Handy–Bessis bounds for the potential 5/r + 0.5r³ (five dimensions, ℓ = 3)

A particle in five dimensions has H = p² + V(r), with V = 5/r + 0.5r³ and ħ = 2m = 1. Its angular momentum is ℓ = 3. Bound the lowest level of this sector, E₀.

Bounds, including derived ones, are rounded outwards (lower ones down, upper ones up). Widths and widening factors come from the printed numbers.

The reduced radial function u obeys −u″ + Uu = Eu, with U = 20r⁻² + 5r⁻¹ + 0.5r³, and vanishes at the origin like r⁵. The lowest state has no node, so μₜ = ∫rᵗ Gu dr, with G = r⁵, are the moments of a positive measure. For a test function Gh, (H − E)Gh = GR with
  R = −h″ − 10r⁻¹h′ + (0.5r³ + 5r⁻¹ − E)h.
At E = E₀, ∫GRu dr = 0. Taking h = rᵗ gives
  0.5μₜ₊₃ − Eμₜ + 5μₜ₋₁ − t(t + 9)μₜ₋₂ = 0
With μ₀ = 1, in terms of E, μ₁, μ₋₁ and μ₂,
  μ₃ = 2E − 10μ₋₁
  μ₄ = −10 + 2Eμ₁ + 20μ₋₁
  μ₅ = 44 − 10μ₁ + 2Eμ₂
  μ₆ = 4E² + 72μ₁ − 20Eμ₋₁ − 10μ₂

Their Hankel matrix must be positive, also when weighted by r⁻¹. For instance,
  μ₁μ₃ − μ₂² = 2Eμ₁ − 10μ₁μ₋₁ − μ₂² ≥ 0
  μ₂μ₄ − μ₃² = −4E² − 10μ₂ + 40Eμ₋₁ + 2Eμ₁μ₂ + 20μ₂μ₋₁ − 100μ₋₁² ≥ 0
Where that fails, some h has R > 0, which the integral above forbids at E₀. At E = 13.6,
  h = r⁵ − 10r⁴ + 20r³ + 101r² − 477r + 552
  h′ = 5r⁴ − 40r³ + 60r² + 202r − 477
  h″ = 20r³ − 120r² + 120r + 202
  R = 0.5r⁸ − 5r⁷ + 10r⁶ + 36.9r⁵ − 97.5r⁴ − 116r³ − 753.6r² + 6272.2r − 12114.2 + 7530r⁻¹
R is positive for r > 0, with minimum 1.4 at r ≈ 1.94. As h > 0 too, the local energy E + R/h exceeds E, and E₀ > 13.6 (Barta).
At E = 14.7,
  h = r⁷ + 1000r⁶ − 18400r⁵ + 135200r⁴ − 500000r³ + 939000r² − 742100r + 63440
  h′ = 7r⁶ + 6000r⁵ − 92000r⁴ + 540800r³ − 1500000r² + 1878000r − 742100
  h″ = 42r⁵ + 30000r⁴ − 368000r³ + 1622400r² − 3000000r + 1878000
  R = 0.5r¹⁰ + 500r⁹ − 9200r⁸ + 67585.3r⁷ − 264695r⁶ + 744868r⁵ − 2540490r⁴ + 9345720r³ − 23333700r² + 33603870r − 25301068 + 7738200r⁻¹
R is positive for r > 0, with minimum 150 at r ≈ 3.19. Here h changes sign at r ≈ 0.0967 and 3.20. Kept only where h < 0, so that hR < 0, the test function is a trial state of energy below E, so E₀ < 14.7.
The table has the best bounds found as more moments are used, each with an exactly checked h. Diagonalization guides the search for E. The interval's width is relative to the first excitation energy in this sector, E₁ − E₀ ≈ 5.70.

moments up to | matrix size | E₀ | width | seconds
r⁴ | 3 | ≥ 4.9 | — | 0.02
r⁶ | 4 | ≥ 11.4 | — | 0.02
r⁸ | 5 | [13.84, 22.7] | 1.6 | 0.03
r¹⁰ | 6 | [14.06, 14.60] | 0.095 | 0.04
r¹² | 7 | [14.19, 14.327] | 0.024 | 0.04
r¹⁴ | 8 | [14.294, 14.327] | 0.0058 | 0.04
r¹⁶ | 9 | [14.2972, 14.3017] | 7.9×10⁻⁴ | 0.06
r²⁰ | 11 | [14.300435, 14.30061] | 3.1×10⁻⁵ | 0.09
r²⁴ | 13 | [14.3004637, 14.3004692] | 9.6×10⁻⁷ | 0.1
r²⁸ | 15 | [14.30046504, 14.30046518] | 2.5×10⁻⁸ | 0.2

With moments up to r¹⁰: leaving out the matrix weighted by r⁻¹ widens the interval to [14.05, 15.1], by a factor of 1.9. Any positive factor may multiply both the measure and the test function, which changes the recursion. With moments up to r¹⁰, and factors scaled to the diagonalized state's size:

factor | E₀ | width
exp(−r) | [14.16, 14.40] | 0.042
exp(−3r) | [14.17, 14.332] | 0.028
exp(−7r) | [14.08, 16.0] | 0.34
exp(−0.2r²) | [14.22, 14.318] | 0.017
exp(−0.6r²) | [14.2982, 14.3011] | 5.1×10⁻⁴
exp(−1.5r²) | [−287.7, 15.3] | 53

With the factor exp(−0.6r²),
  R = −h″ + (2.4r − 10r⁻¹)h′ + (0.5r³ − 1.44r² + 13.2 + 5r⁻¹ − E)h
  0.5μₜ₊₃ − 1.44μₜ₊₂ + [1.2(2t + 11) − E]μₜ + 5μₜ₋₁ − t(t + 9)μₜ₋₂ = 0
At E = 14.295,
  h = r⁵ − 8r⁴ + 15.6r³ − 6r² + 27.7r + 67.6
  h′ = 5r⁴ − 32r³ + 46.8r² − 12r + 27.7
  h″ = 20r³ − 96r² + 93.6r − 12
  R = 0.5r⁸ − 5.44r⁷ + 19.32r⁶ − 14.559r⁵ − 40.55r⁴ − 20.85r³ + 374.426r² − 555.4515r + 196.478 + 61r⁻¹
R is positive for r > 0, with minimum 0.049 at r ≈ 2.33. Also h > 0, so E₀ > 14.295.
At E = 14.35,
  h = r³ − 2r² − 6.3r − 7
  h′ = 3r² − 4r − 6.3
  h″ = 6r − 4
  R = 0.5r⁶ − 2.44r⁵ − 0.27r⁴ + 11.622r³ + 7.78r² − 53.875r + 20.55 + 28r⁻¹
R is positive for r > 0, with minimum 0.16 at r ≈ 1.75. Here h changes sign at r ≈ 4.01, so E₀ < 14.35.

moments up to | E₀ with this factor | width | seconds
r⁴ | ≥ 13.90 | — | 0.01
r⁶ | [13.96, 14.336] | 0.066 | 0.02
r⁸ | [14.2968, 14.336] | 0.0069 | 0.03
r¹⁰ | [14.2982, 14.3011] | 5.1×10⁻⁴ | 0.03
r¹² | [14.30038, 14.30058] | 3.5×10⁻⁵ | 0.04
r¹⁴ | [14.3004611, 14.300475] | 2.4×10⁻⁶ | 0.05
r¹⁶ | [14.3004641, 14.30046532] | 2.1×10⁻⁷ | 0.06

Together, these bounds put E₀ in [14.30046504, 14.30046518].

Perturbation theory about the Coulomb potential −30/r, whose lowest state is r⁵ exp(−3r), multiplies that state by 1 + h₁ + h₂ + …, with
  h₁ = (1512r − 78r² − 26r³ − 9r⁴)/432
  h₂ = (675158610r² − 81036410r³ − 22619205r⁴ − 6455484r⁵ + 813960r⁶ + 166860r⁷ + 25515r⁸)/117573120
Its partial sums, of the terms as rounded, compare with the best bounds on E₀ as follows.

order | energy term | sum | (sum − nearer bound)/(E₁ − E₀)
0 and 1 | 575/36 ≈ 15.97 | 15.97 | 0.29
2 | ≈ −3.83 | 12.14 | −0.38
3 | ≈ 5.29 | 17.43 | 0.55
4 | ≈ −13.73 | 3.70 | −1.9
5 | ≈ 122.25 | 125.95 | 20

Let E* be the lowest level for ℓ = 4. With test functions r⁶ exp(−0.6r²) h,
  R = −h″ + (2.4r − 12r⁻¹)h′ + (0.5r³ − 1.44r² + 15.6 + 5r⁻¹ − E)h
  0.5μₜ₊₃ − 1.44μₜ₊₂ + [1.2(2t + 13) − E]μₜ + 5μₜ₋₁ − t(t + 11)μₜ₋₂ = 0
  μ₃ = −31.2 + 2E − 10μ₋₁ + 2.88μ₂
  μ₄ = (−62410 + 3600E − 22500μ₁ + 1250Eμ₁ − 3000μ₋₁ + 5184μ₂)/625
  μ₅ = (−3681020 + 259200E − 1776250μ₁ + 90000Eμ₁ − 216000μ₋₁ − 264252μ₂ + 31250Eμ₂)/15625
At E = 16.678,
  h = r⁵ − 7r⁴ + 8r³ + 10r² + 14.7r + 99.55
  h′ = 5r⁴ − 28r³ + 24r² + 20r + 14.7
  h″ = 20r³ − 84r² + 48r + 20
  R = 0.5r⁸ − 4.94r⁷ + 14.08r⁶ + 4.402r⁵ − 61.704r⁴ − 37.417r³ + 353.868r² − 266.5666r − 293.8149 + 321.35r⁻¹
R is positive for r > 0, with minimum 0.021 at r ≈ 2.31. Also h > 0, so E* > 16.678.
At E = 16.75,
  h = r³ + 10r² − 56r − 4
  h′ = 3r² + 20r − 56
  h″ = 6r + 20
  R = 0.5r⁶ + 3.56r⁵ − 42.4r⁴ + 84.69r³ + 47.26r² − 62r − 535.4 + 652r⁻¹
R is positive for r > 0, with minimum 0.52 at r ≈ 1.93. Here h changes sign at r ≈ 4.05, so E* < 16.75.
Moments up to r¹⁶ put E* in [16.6816551, 16.68165622], and E* − E₀ in [2.38118992, 2.38119118].